Delsarte–Yudin and Cohn–Woo three-point bounds for 23 particles on the sphere S³ with the Riesz repulsion 1/r⁴

N = 23 classical particles lie on the unit sphere in ℝ⁴, and r is the chord between two. The energy E sums 1/r⁴ over all 253 pairs, and E₀ is its minimum.

Bounds are rounded outwards (lower ones down, upper ones up). The percentages that pairs and triples leave or close come from the printed bounds, and shares of the slack are rounded so that they add up.

With t = x·y = 1 − r²/2, a pair has f(t) = 1/(2 − 2t)². The zonal polynomials of S³ are P₁ = t, P₂ = (4t² − 1)/3, P₃ = 2t³ − t, P₄ = (16t⁴ − 12t² + 1)/5, P₅ = (16t⁵ − 16t³ + 3t)/3, P₆ = (64t⁶ − 80t⁴ + 24t² − 1)/7, … By the addition theorem, each structure factor S_k = 1 + (2/23) Σ_pairs P_k(t) is a sum of squares. For h = Σ c_k P_k,
E = 264.5 c₀ − 11.5 h(1) + Σ_pairs (f − h) + 11.5 Σ_(k≥1) c_k S_k,
so E₀ ≥ 264.5 c₀ − 11.5 h(1) if h ≤ f and c₁, c₂, … ≥ 0.

Where should h touch f? The uniform moments are ⟨t^j⟩ = 0, 1/4, 0, 1/8, 0, 5/64, … If S₁ to S_m vanished, a particle's 22 partners would have Σ t^j = 23⟨t^j⟩ − 1 = −1, 19/4, −1, 15/8, −1, 51/64, … up to j = m. Rule m, the Gauss or Radau quadrature for these sums, puts w partners at each root t of a polynomial. As f's derivatives are nonnegative, its Hermite interpolant there is an h ≤ f. Each has c_k ≥ 0, and proves E₀ ≥ 11.5 Σ w f. The last column is the rule's own 1 + Σ w P_(m+1)(t), which no real configuration can make negative. All entries are calculated from the unrounded t and w.
m | polynomial | t (w) | f(t) | lower bound | S_(m+1)
1 | 22t + 1 | −1/22 (22) | 0.2287 | 57.8 | −6.3
2 | (t + 1)(28t − 5) | −1 (4.18), 5/28 (17.82) | 0.06250, 0.3705 | 78.9 | −6.2
3 | 24t² + 4t − 5 | −0.547 (10.1), 0.381 (11.9) | 0.1044, 0.6517 | 101.3 | −2.3
4 | (t + 1)(30t² − 2t − 5) | −1 (1.28), −0.376 (10.87), 0.443 (9.86) | 0.06250, 0.1320, 0.8056 | 108.73 | −1.0
5 | 18t³ + 12t² − 5t − 2 | −0.840 (2.8), −0.287 (10.01), 0.461 (9.18) | 0.07385, 0.1509, 0.8589 | 110.47 | 2.6
At m = 6, the rule has a root outside (−1, 1). Rule 5 has S₇ = 3.4, S₈ = −0.98, S₉ = 0, S₁₀ = 1.5, S₁₁ = 0.90. Imposing S_k ≥ 0 up to k = 20 gives 110.71.

For an explicit h of degree 5, round the nodes to −0.85, −0.85, −0.3, −0.3, 0.45, 0.45 (doubled where h is tangent). Calculated unrounded and shown to 4 decimals, f's divided differences are
order 0: 0.073, 0.073, 0.1479, 0.1479, 0.8264, 0.8264
order 1: 0.079, 0.1362, 0.2276, 0.9047, 3.0053
order 2: 0.104, 0.1662, 0.9028, 2.8008
order 3: 0.1132, 0.5666, 2.5306
order 4: 0.3487, 1.5108
order 5: 0.8939
h = 0.073 + 0.079(t + 0.85) + 0.104(t + 0.85)² + 0.1132(t + 0.85)²(t + 0.3) + 0.3487(t + 0.85)²(t + 0.3)² + 0.8939(t + 0.85)²(t + 0.3)²(t − 0.45)
= 0.2363 + 0.422t + 0.7566t² + 1.6282t³ + 2.0024t⁴ + 0.8939t⁵
= 0.6758 + 1.5154 P₁ + 1.6938 P₂ + 1.261 P₃ + 0.6258 P₄ + 0.1676 P₅.
Here f − h = (t + 0.85)²(t + 0.3)²(t − 0.45)² f⁽⁶⁾(ξ)/720 ≥ 0, h(1) = 5.939 and E₀ ≥ 110.4.

Could real particles follow rule 5? Call its shells A, B, C. The polynomials ℓ_a = Σ ℓ_ak P_k that are 1 on shell a and 0 on the others are 0.1638 − 0.2411 P₁ + 1.0437 P₂, 0.331 − 0.9181 P₁ − 1.815 P₂, 0.5052 + 1.1592 P₁ + 0.7713 P₂. Sums of their products would be uniform averages, so a pair in shell c, at t, would carry 23 Σ ℓ_ak ℓ_bk P_k(t)/n_k − ℓ_a(1)δ_bc − ℓ_b(1)δ_ac triangles with the other sides a and b, where n_k = 1, 4, 9 counts harmonics. The table uses the unrounded t and ℓ, and takes each triangle on one of its sides.
ab on c | Gram determinant | count
AA on A | −2.301 | 0.094
AB on A | −0.899 | −0.359
AC on A | 0.027 | 2.066
BB on A | −0.009 | 3.561
BC on A | 0.222 | 6.813
CC on A | −0.486 | 0.305
BB on B | 0.705 | 4.052
BC on B | 0.699 | 3.967
CC on B | 0.372 | 3.312
CC on C | 0.559 | 4.48
The count is negative for AB on A. The count is positive, although a negative determinant forbids the triangle, for AA on A, BB on A and CC on A.

For three distinct particles x, y, z let u = x·y, v = x·z, p = y·z − uv and q = (1 − u²)(1 − v²). The zonal polynomials of the azimuths about x become Q₀ = 1, Q₁ = p, Q₂ = (3p² − q)/2, Q₃ = (5p³ − 3pq)/2, Q₄ = (35p⁴ − 30p²q + 3q²)/8, Q₅ = (63p⁵ − 70p³q + 15pq²)/8, … Averaged over triples, M_k[i, j] = 21⟨u^i v^j Q_k⟩ + ⟨u^(i+j) (1 − u²)^k⟩ is positive semidefinite, by the same addition theorem, and the Gram determinant requires q ≥ p². A semidefinite program adds this up to total degree D, and interval arithmetic verifies its bound.
D | moments | nearest shells t (w) with w > 0.06, uncertified | lower bound | seconds
10 | 66 | …, −0.91 (1.3), −0.5 (5.3), −0.17 (6.3), 0.45 (5.4), 0.49 (3.5) | 111.04 | 0.4
12 | 101 | …, −0.53 (3.9), −0.25 (6), −0.03 (1.6), 0.44 (5.1), 0.51 (3.8) | 111.49 | 0.96
14 | 146 | …, −0.4 (4.9), −0.14 (4.6), 0.22 (0.8), 0.47 (8.1), 0.57 (0.3) | 111.64 | 2.9
16 | 203 | …, −0.48 (5.4), −0.22 (3.9), −0.01 (2.3), 0.39 (2), 0.49 (6.6) | 111.83 | 21

The best of 1000 numerical descents has, numerically, 6 kinds of site (6 + 6 + 3 + 3 + 3 + 2), with t from −0.998 to 0.571. Its verified energy gives 111.83 ≤ E₀ ≤ 112.85. Pairs alone leave 1.9% of the upper bound. Triples close 15.4% of that at D = 10, 36.4% at D = 12, 43.5% at D = 14 and 52.3% at D = 16, leaving 0.90%.

At D = 12 the gain over pairs (uncertified) falls to 90% without M₀, 4% without M₁, 48% without M₂, 68% without M₃ and 86% without M₄. It stays above 95% without any one of q ≥ p² and M₅. These tests don't cover the other constraints. At D = 16, S₁ to S₉ are 0.00012, 0.00099, 0.00028, 0.0053, 0.13, 3.0, 1.6, 0.80, 0.15 in the relaxed optimum and 3.5×10⁻⁵, 0.0028, 0.015, 0.010, 0.21, 2.8, 1.8, 0.46, 0.37 in the trial. On the trial, the certificate's slack comes from penalized triangles (28%), M₄ (21%), M₃ (15%), M₂ (11%), M₁ (9%), M₀ (7%), M₅ (6%) and smaller terms (3%). No pair's slack can exceed the gap, so interval bounds on it show that a ground state has every r ≥ 0.53.